Barta bounds for the 6hφ level of FN¹⁵⁺ at R = 2.5

An electron in ℝ³ has H = −½Δ − 9/r_A − 7/r_B in atomic units, with A and B fixed 2.5 apart. With ξ = (r_A+r_B)/2.5 and η = (r_B−r_A)/2.5, 6hφ is ρ³e^(3iφ)f(ξ)g(η), in cylindrical ρ and φ, where f has no node and g has 2 nodes. We enclose its energy E without any integral.

Bounds are rounded outwards (lower ones down, upper ones up). Gaps come from the printed bounds.

For E = −(8/25)p², 2r_Ar_B(H−E) acts on fg as the sum of
X = −(ξ²−1)∂² − 8ξ∂ + p²(ξ²−1) − 40ξ and Y = −(1−η²)∂² + 8η∂ + p²(1−η²) − 5η.
X's lowest eigenvalue α and Y's third β grow with p and cancel at 6hφ, so α + β ≥ 0 at some p proves E ≥ −(8/25)p². Barta's inequality, applied between the nodes, keeps them within the ranges of Xf/f and Yg/g for trial functions with the right numbers of nodes. These ratios have poles unless Xf and Yg vanish at the nodes.

From below, take p = 3.31, t = (ξ−1)/(ξ+1) in [0,1), and f = (ξ+1)^(2.05) e^(−3.31ξ)h(t). Then Xf/f has the term (6.62×6.05 − 40)ξ ≥ 0.051, and the rest is −21.771 − 10.3525t − [t(1−t)²h″ + (4 − 11.14t − 6.1t²)h′]/h. Put h = exp(∫v dt) with v = 0.68. That makes the rest
−24.491 − 3.2397t + 5.0728t² − 0.4624t³,
whose turning and end values are −24.4910 at t = 0, −25.0244 at 0.33 and −23.1203 at 1. Adding the ξ term's 0.051, α ≥ −24.974.
Put g = (η+0.28)(η−0.44)exp(∫v dη) with v = ℓ + (η+0.28)(η−0.44)(−0.06 − 0.04η), where ℓ ≈ 0.4147 + 0.8612η has the least degree that makes Yg vanish at −0.28 and 0.44. Then Yg/g = 10.9561 − 5η − 10.9561η² − (1−η²)(1.0539 + 0.6321η + 0.6016η² − 0.1276η³ − 0.0672η⁴ + 0.0043η⁵ + 0.0016η⁶) + 8η(0.4221 + 0.8757η − 0.0536η² − 0.04η³) − (−15.1373 − 2.1617η − 3.6239η² + 0.2272η³ + 0.16η⁴), the last bracket coming from differentiating the factor (η+0.28)(η−0.44). That is
25.0395 − 0.0934η + 0.1256η² + 0.1038η³ + 0.1888η⁴ − 0.1319η⁵ − 0.0688η⁶ + 0.0043η⁷ + 0.0016η⁸,
whose turning and end values are 25.4040 at η = −1, 25.0263 at 0.25 and 25.1695 at 1. So β ≥ 25.026, α + β ≥ 0.052, and E ≥ −(8/25)(3.31)² ≥ −3.506. Here and below, coefficients are shown rounded, but each step and value uses the exact ones.

From above, take p = 3.26, and f = (ξ+1)^(2.134) e^(−3.26ξ)h(t). Then Xf/f has the term (6.52×6.134 − 40)ξ ≤ −0.00632, and the rest is −22.450 − 10.956t − [t(1−t)²h″ + (4 − 10.772t − 6.268t²)h′]/h. Put h = exp(∫v dt) with v = 0.643. That makes the rest
−25.022 − 4.443t + 4.857t² − 0.413t³,
whose turning and end values are −25.022 at t = 0, −26.081 at 0.49 and −25.021 at 1. Adding the ξ term's −0.00632, α ≤ −25.02.
Put g = (η+0.277)(η−0.439)exp(∫v dη) with v = ℓ + (η+0.277)(η−0.439)(−0.057 − 0.046η), where ℓ ≈ 0.422 + 0.813η has the least degree that makes Yg vanish at −0.277 and 0.439. Then Yg/g = 10.628 − 5η − 10.628η² − (1−η²)(1.011 + 0.610η + 0.505η² − 0.121η³ − 0.074η⁴ + 0.005η⁵ + 0.002η⁶) + 8η(0.429 + 0.828η − 0.050η² − 0.046η³) − (−15.305 − 2.163η − 3.454η² + 0.213η³ + 0.184η⁴)
= 24.921 − 0.018η − 0.046η² + 0.122η³ + 0.026η⁴ − 0.126η⁵ − 0.076η⁶ + 0.005η⁷ + 0.002η⁸,
whose turning and end values are 24.845 at η = −1, 24.922 at −0.13 and 24.811 at 1. So β ≤ 24.93, α + β ≤ −0.09, and E ≤ −(8/25)(3.26)² ≤ −3.400.

At p = 3.31, α's floor −24.974 becomes −32.08 without the coefficient 0.68. At p = 3.31, β's floor 25.026 becomes 22.68 with the node −0.28 at −0.33, 18.50 with the node −0.28 at −0.23, 17.02 with the node 0.44 at 0.39, 22.05 with the node 0.44 at 0.49, 24.90 without the coefficient −0.06 and 25.005 without the coefficient −0.04. Without (ξ+1)^(2.05), Xf/f would fall like −13.52ξ and give no bound.

Tuning p, the nodes and the polynomials in the two exponents, of the listed degrees in t and η, gives these bounds on E. It starts from a fit to the finite-difference results below. The slack is how far the floors lie under α and β at the true p.
degrees | lower | upper | gap/(−E) | slack under α, β | time
0, 2 | −4.01 | −3.13 | 25% | 7, 0.1 | 50 ms
0, 3 | −4.01 | −3.14 | 25% | 7, 0.04 | 60 ms
1, 4 | −3.491 | −3.412 | 2.3% | 0.04, 0.007 | 60 ms
1, 5 | −3.491 | −3.412 | 2.3% | 0.04, 0.002 | 70 ms
2, 6 | −3.4872 | −3.4855 | 0.049% | 0.01, 0.0001 | 70 ms
3, 8 | −3.48624 | −3.48605 | 0.0055% | 0.0002, 6×10⁻⁶ | 0.1 s
4, 10 | −3.4862219 | −3.4862143 | 0.00022% | 5×10⁻⁵, <10⁻⁶ | 0.2 s

Finite differences, uncertified, give E ≈ −3.48622 and α = −β ≈ −25.07, with g vanishing at η ≈ −0.278 and 0.440.